Cutting a C₂₃H₁₇ anion with four hexagons into fragments: lower bounds in the extended Hubbard model

The neutral parent is C₂₃H₁₇, with the SMILES C=Cc1cccc2c1ccc1ccc([CH]c3ccccc3)cc12. Its 23 carbons, numbered in that order, have one π orbital each, and the 26 bonds are 1–2–…–21, 22–23, 3–8, 7–23, 11–23, 14–22 and 16–21. The Hamiltonian is H = −t Σ hᵢⱼ + U Σ nᵢ↑nᵢ↓ + V Σ (nᵢ − 1)(nⱼ − 1), where hᵢⱼ = Σσ (c†ᵢσ cⱼσ + h.c.) hops along a bond. Here t = 1, U = 4 and V = 1 on the bonds, so energies are in units of t.

We bound E₀, the lowest energy of this finite lattice model with 24 π electrons, using interacting pieces of at most six atoms.

Bounds are rounded outwards (lower ones down, upper ones up). Gaps and percentages come from the printed numbers.

From above, the best determinant found, which breaks spin symmetry with |n↑ − n↓| up to 0.78, gives −11.832 and a matrix-product state of bond dimension 300 gives E₀ ≤ −14.613, with a hopping energy of −27.6. For a lower bound, put xᵢ = nᵢ − 1 and qᵢ = xᵢ²/2. Since Σxᵢ = 1, the on-site terms equal 4Σqᵢ + 2, and any multiple μ(Σxᵢ − 1) can be subtracted. If H is cut into pieces, E₀ is at least the sum of their lowest eigenvalues, each taken over all electron numbers N and spins S (Anderson's bound).

Start with the bonds. Each term is shared equally among those of the 26 pieces that contain it. Here μ = 2.4, which leaves a constant of 4.4. Like pieces share a row.

piece | how many | N, S | energy ≥
−h₁₂ + 4q₁ + 2q₂ − 2.4x₁ − 1.2x₂ + x₁x₂ | 1 | 2, 0 | −1.363
−h₂₃ + 2q₂ + (4/3)q₃ − 1.2x₂ − 0.8x₃ + x₂x₃ | 13 | 2, 0 | −1.723
−h₃₈ + (4/3)(q₃ + q₈) − 0.8(x₃ + x₈) + x₃x₈ | 4 | 2, 0 | −1.841
−h₄₅ + 2(q₄ + q₅) − 1.2(x₄ + x₅) + x₄x₅ | 8 | 2, 0 | −1.562

So E₀ ≥ 4.4 − 1.363 − 13×1.723 − 4×1.841 − 8×1.562 = −39.222. The pieces' ground states disagree: ⟨q₂⟩ is 0.172 in {1, 2} but 0.216 in {2, 3} (the symmetry-averaged trial state has 0.127). Moving a little of a term to the piece where it contributes the higher energy raises the sum.

The next table tunes the shares, then adds a free-electron piece that spans the whole graph (its minimum is −Σ|one-electron levels|), and then lets overlapping pieces trade terms Sᵢ·Sⱼ, xᵢxⱼ and longer hops that cancel in the sum. Each entry has its own tuned μ. A piece that lies inside a larger one is dropped. A linking piece is a bond that those rings miss, with its neighbours if that makes at most six.

pieces | how many | atoms in each | equal | tuned | free piece | trades | gap/hopping energy | seconds
bonds | 26 | 2 | −39.16 | −38.68 | −24.74 | −24.74 | 37% | 5.0
stars (an atom and its neighbours) | 22 | 3–4 | −21.35 | −18.55 | −18.55 | −18.33 | 13% | 10
connected triples | 36 | 3 | −24.28 | −21.79 | −20.39 | −19.97 | 19% | 15
hexagons with linking pieces | 7 | 5–6 | −19.38 | −18.15 | −17.55 | −17.18 | 9.3% | 24
connected sets of four | 57 | 4 | −24.06 | −18.03 | −18.03 | −17.32 | 9.8% | 120
bonds with all their neighbours | 25 | 4–6 | −21.16 | −17.53 | −17.53 | −16.61 | 7.2% | 91

For the bonds with all their neighbours, the three steps remove 55%, 0% and 14% of the equal shares' gap.

Here is a whole certificate on the hexagons with linking pieces, with the shares from the column “tuned” rounded. Here μ = 1.1, which leaves a constant of 3.1. A piece's slack is its mean in the trial state less its bound.

piece | copies | N, S | energy ≥ | slack
−(h₁₂ + h₂₃) − 0.4h₃₄ − 0.7h₃₈ + 4(q₁ + q₂) + 3.1q₃ + 0.2q₄ + 0.6q₈ − 1.1(x₁ + x₂) − 0.6x₃ − 0.1(x₄ + x₈) + x₁x₂ + x₂x₃ + 0.5x₃x₄ + 0.6x₃x₈ | 1 | 5, 1/2 | −2.529 | 0.362
−0.6h₃₄ − 0.3(h₃₈ + h₇₈) − (h₄₅ + h₅₆ + h₆₇) + 0.9q₃ + 3.8q₄ + 4(q₅ + q₆) + 1.4q₇ + 1.1q₈ − 0.5x₃ − x₄ − 1.1(x₅ + x₆) − 0.7x₇ − 0.4x₈ + 0.5x₃x₄ + 0.4(x₃x₈ + x₇x₈) + x₄x₅ + x₅x₆ + x₆x₇ | 1 | 6, 0 | −3.453 | 0.454
−0.7h₇₈ − (h₇,₂₃ + h₈₉ + h₉,₁₀ + h₁₀,₁₁) − 0.6h₁₁,₂₃ + 2.6q₇ + 2.3(q₈ + q₂₃) + 4(q₉ + q₁₀) + 2q₁₁ − 0.4x₇ − 0.6(x₈ + x₁₁) − 1.1(x₉ + x₁₀) − 0.5x₂₃ + 0.6x₇x₈ + x₇x₂₃ + x₈x₉ + x₉x₁₀ + x₁₀x₁₁ + 0.5x₁₁x₂₃ | 1 | 6, 0 | −4.684 | 1.458
−(h₁₁,₁₂ + h₁₂,₁₃ + h₂₂,₂₃) − 0.4(h₁₁,₂₃ + h₁₃,₁₄) − 0.6h₁₄,₂₂ + 2q₁₁ + 4q₁₂ + 3.5q₁₃ + 0.9q₁₄ + 3.8q₂₂ + 1.7q₂₃ − 0.5(x₁₁ + x₁₄) − 1.1x₁₂ − (x₁₃ + x₂₂) − 0.6x₂₃ + x₁₁x₁₂ + x₁₂x₁₃ + x₂₂x₂₃ + 0.5x₁₁x₂₃ + 0.7x₁₃x₁₄ + 0.6x₁₄x₂₂ | 1 | 6, 0 | −3.775 | 0.684
−0.6h₁₃,₁₄ − 0.8h₁₄,₁₅ − 0.4h₁₄,₂₂ − 0.2h₁₅,₁₆ + 0.5q₁₃ + 2.8q₁₄ + 2q₁₅ + 0.3q₁₆ + 0.2q₂₂ − 0.1(x₁₃ + x₂₂) − 0.4x₁₄ − 0.6x₁₅ − 0.2x₁₆ + 0.3x₁₃x₁₄ + 0.5x₁₄x₁₅ + 0.4(x₁₄x₂₂ + x₁₅x₁₆) | 1 | 6, 0 | −1.594 | 0.281
−0.2h₁₄,₁₅ − 0.8h₁₅,₁₆ − 0.5(h₁₆,₁₇ + h₁₆,₂₁) + 0.3(q₁₄ + q₁₇ + q₂₁) + 2q₁₅ + 2.7q₁₆ − 0.2x₁₄ − 0.5x₁₅ − 0.3x₁₆ − 0.1(x₁₇ + x₂₁) + 0.5x₁₄x₁₅ + 0.6x₁₅x₁₆ + 0.4(x₁₆x₁₇ + x₁₆x₂₁) | 1 | 6, 0 | −1.648 | 0.282
−0.5(h₁₆,₁₇ + h₁₆,₂₁) − (h₁₇,₁₈ + h₁₈,₁₉ + h₁₉,₂₀ + h₂₀,₂₁) + q₁₆ + 3.7(q₁₇ + q₂₁) + 4(q₁₈ + q₁₉ + q₂₀) − 0.6x₁₆ − (x₁₇ + x₂₁) − 1.1(x₁₈ + x₁₉ + x₂₀) + 0.6(x₁₆x₁₇ + x₁₆x₂₁) + x₁₇x₁₈ + x₁₈x₁₉ + x₁₉x₂₀ + x₂₀x₂₁ | 1 | 6, 0 | −3.654 | 0.103

So E₀ ≥ 3.1 − 2.529 − 3.453 − 4.684 − 3.775 − 1.594 − 1.648 − 3.654 = −18.237. The slacks add up to 3.624, which is this certificate's gap, and 40% of that lies in the piece on {7, 8, 9, 10, 11, 23}. The best entry in the table of all the cuts gives −16.61 ≤ E₀ ≤ −14.613.